Frustrating spins 1/2 on a 12-site fragment of the face-centred cubic lattice

All 12 sites have spin s = 1/2. H = Σ J Sᵢ·Sⱼ over 18 bonds:
J = 1 on 1–3, 1–4, 2–3, 4–6, 4–8, 5–6, 5–9, 5–11, 7–8, 7–11, 9–12, 10–12
J = x on 4–5, 4–7, 5–7, 6–8, 6–11, 8–11
As x rises from 0, bound the first point x* at which the ground state's total spin changes.

Bounds are rounded outwards (lower ones down, upper ones up), and the intercepts and slopes of the states' lines are rounded up. Percentages come from the printed bounds.

Write H = A + xB. For x ≤ 0, Lieb–Mattis applies to the sublattices {1,2,6,8,9,10,11} and {3,4,5,7,12}, of spins 7×1/2 = 7/2 and 5×1/2 = 5/2, so S = 1. Let E be the lowest energy with S = 1, and F that of the other 6 sectors. Certified diagonalization (<0.1 s) gives, at x = 0:
S | multiplets | energy ≥ | slope ⟨B⟩ ≤
0 | 132 | −4.991 | 1.159
1 | 297 | −5.175 | 1.147
2 | 275 | −4.259 | 1.075
3 | 154 | −2.887 | 1.111
4 | 54 | −1.379 | 0.994
The 2 sectors left out have energy ≥ 0.653.

Split B into solvable pieces, with S(…) summing spins:
  0.5 S(4,5,7)² ≥ 0.5×(1/2)×(3/2) = 0.375
  0.5 S(6,8,11)² ≥ 0.5×(1/2)×(3/2) = 0.375
Subtract the squares' s(s+1) terms, 3×0.75 = 2.25. So B ≥ 0.375 + 0.375 − 2.25 = −1.5. By Weyl, F ≥ −4.991 − 1.5x while E's state at x = 0 gives E ≤ −5.174 + 1.147x, so x* ≥ 0.183/2.647 ≥ 0.0691.

E and F are concave, so they lie above their chords and below their states' lines ⟨A⟩ + x⟨B⟩. The spin holds while one of E's lines is under F's chords, and has changed once one of F's lines is under E's chords. A coarse scan first finds the spin changed at x = 0.5, so start there.
x = 0.5: E ≥ −4.715 with line −4.995 + 0.561x, and F ≥ −4.838 (S = 0) with line −4.33 − 1.015x.
  −5.174 + 1.147x minus F's chord is −0.183 at 0 and 0.2375 at 0.5, so x* ≥ 0.5×0.183/0.4205 ≥ 0.21.
  −4.33 − 1.015x minus E's chord is 0.845 at 0 and −0.1225 at 0.5, so x* ≤ 0.5×0.845/0.9675 ≤ 0.44.
x = 0.3: E ≥ −4.864 with line −5.131 + 0.893x, and F ≥ −4.673 (S = 0) with line −4.952 + 0.933x.
  [0, 0.3] is safe: at worst, where two of E's lines meet at 0.043/0.254, −4.979 < −4.812.
  −4.995 + 0.561x minus F's chord is −0.1537 at 0.3 and 0.1235 at 0.5, so x* ≥ 0.3 + 0.2×0.1537/0.2772 ≥ 0.410.
  −4.33 − 1.015x minus E's chord is 0.2295 at 0.3 and −0.1225 at 0.5, so x* ≤ 0.3 + 0.2×0.2295/0.352 ≤ 0.431.
x = 0.44: E ≥ −4.7524 with line −5.0517 + 0.6805x, and F ≥ −4.7783 (S = 0) with line −4.3532 − 0.9659x.
  −5.0517 + 0.6805x minus F's chord is −0.17455 at 0.3 and 0.02602 at 0.44, so x* ≥ 0.3 + 0.14×0.17455/0.20057 ≥ 0.4218.
  −4.3532 − 0.9659x minus E's chord is 0.22103 at 0.3 and −0.025796 at 0.44, so x* ≤ 0.3 + 0.14×0.22103/0.246826 ≤ 0.4254.
x = 0.424: E ≥ −4.7635 with line −5.0641 + 0.7093x, and F ≥ −4.763 (S = 0) with line −4.3596 − 0.9512x.
  [0.3, 0.424] is safe: at worst, at 0.424, −4.7633 < −4.7630.
  −5.0641 + 0.7093x minus F's chord is −0.0003568 at 0.424 and 0.026292 at 0.44, so x* ≥ 0.424 + 0.016×0.0003568/0.0266488 ≥ 0.4242.
  −4.3596 − 0.9512x minus E's chord is 0.0005912 at 0.424 and −0.025728 at 0.44, so x* ≤ 0.424 + 0.016×0.0005912/0.0263192 ≤ 0.4244.

So 0.4242 ≤ x* ≤ 0.4244. The width is 0.047% of the lower end, and Weyl's bound reached 16% of that end. To first order in x, S = 2 would cross at (−4.259 + 5.175)/(1.147 − 1.075) ≈ 12.7. Classical spins start to cant near 0.333. Further diagonalization finds a ground state with S = 0 at x = 0.426, 0.5, 1, 1.5, 2, 3, 5 and 10.